Chiral Rabi model with a Stark term: lowest level of a sector

A doublet (σz = ±1, σ₊ = σ₋† = |↑⟩⟨↓|) couples to untruncated oscillators a and b. In units of a's quantum,
H = a†a + b†b + 2.5σz − 0.25σz a†a + 0.4(aσ₊ + a†σ₋) + 0.4(b†σ₊ + bσ₋).
Enclose the lowest energy E among the states that H connects to |0,0,↓⟩ (no quanta in a, none in b).

Bounds and percentage ranges are rounded outwards (lower ends down, upper ends up). Gaps, misses and percentage errors come from the printed numbers.

aσ₊ annihilates |0,0,↓⟩, and b†σ₊ and a†σ₋ alternately generate |0,0,↓⟩, |0,1,↑⟩, |1,1,↓⟩, |1,2,↑⟩, |2,2,↓⟩, …. In this chain d(n) = ⟨n|H|n⟩ and β(n) = ⟨n−1|H|n⟩², counting sites from 0.
|j,j,↓⟩: d(2j) = j + j − 2.5 + 0.25j = 2.25j − 2.5, β(2j) = 0.16j.
|j,j+1,↑⟩: d(2j+1) = j + (j+1) + 2.5 − 0.25j = 1.75j + 3.5, β(2j+1) = 0.16(j+1).
Thus d = −2.5, 3.5, −0.25, 5.25, 2, 7, 4.25, 8.75, … and β = 0, 0.16, 0.16, 0.32, 0.32, 0.48, 0.48, 0.64, ….

For any weight q > 0, a link can lower the energy by at most qψ(n)² + (β/q)ψ(n−1)², by a completed square. So H ≥ diag R, with R(n) = d(n) − q(n) − β(n+1)/q(n+1) and q(0) = 0. The weights q(2j) = 1.6j and q(2j+1) = 1.6(j+1) give
R(2j) = 2.25j − 2.5 − 1.6j − 0.1 = 0.65j − 2.6,
R(2j+1) = 1.75j + 3.5 − 1.6(j+1) − 0.1 = 0.15j + 1.8.
So R = −2.6, 1.8, −1.95, 1.95, −1.3, … and E ≥ R(0) = −2.6.

Now keep sites 0 to 3 exact. Beyond site 3, R(n) ≥ R(4) = −1.3 ≥ x = −2.527, so there the pivots of H − x, eliminated inwards by p(n) = d(n) − x − β(n+1)/p(n+1), are at least q(n). From q(4) = 3.2, rounding down:
p(3): 7.777 − 0.32/3.2 → 7.677
p(2): 2.277 − 0.32/7.677 → 2.2353
p(1): 6.027 − 0.16/2.2353 → 5.9554
p(0): 0.027 − 0.16/5.9554 → 0.0001
All are positive, so E ≥ −2.527. The state ψ = (100, −7, 1) has Σψ² = 10050 and Σdψ² = −25000 + 171.5 − 0.25 = −24828.75, and the links subtract 2(700√0.16 + 7√0.16) ≥ 565.6, so ⟨H⟩ ≤ (−24828.75 − 565.6)/10050 ≤ −2.5268.

The coupling lowers the level by S = d(0) − E ≈ 0.0269. Each row is a separate certificate, whose pivots keep more digits than the worked ones.
last site kept | lower (pivots) | upper (chain cut there) | gap/S | time
1 | −2.52700 | −2.52654 | 0.017 | 3 ms
2 | −2.526876 | −2.526861 | 5.6e-4 | 3 ms
3 | −2.526866895 | −2.526866817 | 2.9e-6 | 3 ms

The bound −2.6 misses by 272% of S, of which 27% is ⟨R⟩ − R(0) and 73% the dropped squares. Uncertified, ⟨a†a⟩ ≈ 1.45e-4, ⟨b†b⟩ ≈ 0.00464 and ⟨σz⟩ ≈ −0.991.

Second-order perturbation theory about site 0 gives −2.5 − 0.16/6 ≈ −2.5266667, which is too high by 0.74% of S. Fourth order adds (0.16/6²)(0.16/6 − 0.16/2.25) ≈ −0.0001975, and the sum, −2.5268642, is too high by 0.0097% to 0.011% of S.

With the couplings scaled by λ, new round weights, and the miss and S taken from each row's upper bound:
λ | bound from the least R | E | its miss/S
0.25 | −2.50625 | [−2.50167, −2.50166] | 277%
0.5 | −2.52500 | [−2.50668, −2.50667] | 275%
1.5 | −2.7250 | [−2.5611, −2.5610] | 269%
2 | −2.900 | [−2.611, −2.610] | 264%
3 | −3.400 | [−2.759, −2.758] | 249%